Eight quantum particles joined as a tree with six leaves: bounds from springs

Eight distinguishable particles of mass 1, except that number 8 has mass 2, move in the one-dimensional continuum at zero total momentum. They are bonded along 12, 13, 14, 15, 26, 27, 28, and H = Σpᵢ²/2mᵢ + Σ_bonds v(r), with ħ = 1. Bound the ground-state energy E for v = ln r and v = r.

Bounds are rounded outwards (lower ones down, upper ones up), and the constants in their formulas in the safe direction. Percentages come from the printed numbers.

If the kinetic energy is at least Σap², with each p conjugate to its bond, then E is at least the sum of the lowest levels e(a) of ap² + v. The naive split divides each particle's 1/2m equally among its bonds. Any springs kr²/2 on the bonds give a split that wastes nothing: if their ground state has ⟨r²⟩ = (1/2)D on a bond, then a = kD²/2 and p = Σₗ⟨rₗ·r⟩pₗ/⟨r²⟩ (optimized Hall–Post). In the tables D, a and e are rounded down in turn, and sums count each bond of a row. For k = 1 the normal modes' z = ω² solve (z − 1)³(2z⁴ − 21z³ + 63z² − 47z + 9) = 0, and are 0.301, 0.680, 1, 1, 1, 3.92, 5.59, so Σω = ΣD ≈ 8.72.
bonds | naive a | D | a
12 | 1/8 + 1/8 = 1/4 | 1.13989 | 0.64967
13, 14, 15 | 1/8 + 1/2 = 5/8 | 1.30328 | 0.84926
26, 27 | 1/8 + 1/2 = 5/8 | 1.30021 | 0.84527
28 | 1/8 + 1/4 = 3/8 | 1.06969 | 0.57211

For v = ln r, scaling gives e(a) ≥ −0.529838 + (ln a)/2. The best springs obey k ∝ 1/D, solved by iteration (0.07 s) and rounded.
bond | naive e | e at k = 1 | tuned k | D | a | e
12 | −1.2230 | −0.7455 | 0.88 | 1.23355 | 0.66952 | −0.7305
13 (×3) | −0.7649 | −0.6116 | 0.7 | 1.55179 | 0.84281 | −0.6154
26 (×2) | −0.7649 | −0.6139 | 0.71 | 1.53081 | 0.83189 | −0.6219
28 | −1.0203 | −0.8091 | 1 | 1.08552 | 0.58917 | −0.7944
Summing over bonds gives E ≥ −6.0678 (naive), −4.6172 (k = 1) and −4.6149 (tuned k). Parabolas α + 3.39 kr²/2 that touch v lie above it, so envelope theory gives Σα + (1/2)Σω ≤ −6.8314 + 3.8018 × √3.39, and E ≤ 0.1685. A Gaussian with variances sD has ⟨H⟩ ≤ 0.95045/s + 3.5 ln s − 3.2153, so E ≤ −4.2778 at s = 0.272. Write it as exp(−ρ²/4s). Any function of this hyperradius ρ sees at most −0.54312∇² + 7 ln ρ − 9.5023 in 7 dimensions, the operator that reproduces those terms, so E ≤ −4.3563. On a tree, a product of two-body ground states has no cross terms, so E ≤ 6 e(1) + e(3/4) ≤ −3.8527, as e(1) ≤ −0.529837.
Thus −4.6149 ≤ E ≤ −4.3563. Relative to ⟨T⟩ = 3.5, the three splits fall short by 49%, 7.5% and 7.4%, and the envelope misses by 129%. Tuning the springs closes under 1% of the gap left at k = 1.

For v = r, scaling gives e(a) ≥ 1.01879 a^(1/3). The best springs obey k ∝ 1/√D, solved by iteration (0.07 s) and rounded.
bond | naive e | e at k = 1 | tuned k | D | a | e
12 | 0.6417 | 0.88236 | 0.96 | 1.17063 | 0.65777 | 0.88601
13 (×3) | 0.8710 | 0.96478 | 0.88 | 1.38737 | 0.84691 | 0.96389
26 (×2) | 0.8710 | 0.96327 | 0.88 | 1.38188 | 0.84022 | 0.96135
28 | 0.7346 | 0.84575 | 1 | 1.07547 | 0.57831 | 0.84879
Summing over bonds gives E ≥ 5.7313 (naive), 6.54899 (k = 1) and 6.54917 (tuned k). Parabolas α + 1.51 kr²/2 that touch v lie above it, so envelope theory gives Σα + (1/2)Σω ≤ 2.5575 + 4.1471 × √1.51, and E ≤ 7.6536. A Gaussian with variances sD has ⟨H⟩ ≤ 1.0368/s + 6.3861 √s, so E ≤ 6.5841 at s = 0.472. Functions of its hyperradius see at most −0.59246∇² + 2.5012 ρ in 7 dimensions, so E ≤ 6.5744. On a tree, a product of two-body ground states has no cross terms, so E ≤ 6 e(1) + e(3/4) ≤ 7.0385, as e(1) ≤ 1.0188.
Thus 6.54917 ≤ E ≤ 6.5744. Relative to the best upper bound, the three splits fall short by 13%, 0.39% and 0.38%, and the envelope misses by 16%. Tuning the springs closes under 1% of the gap left at k = 1.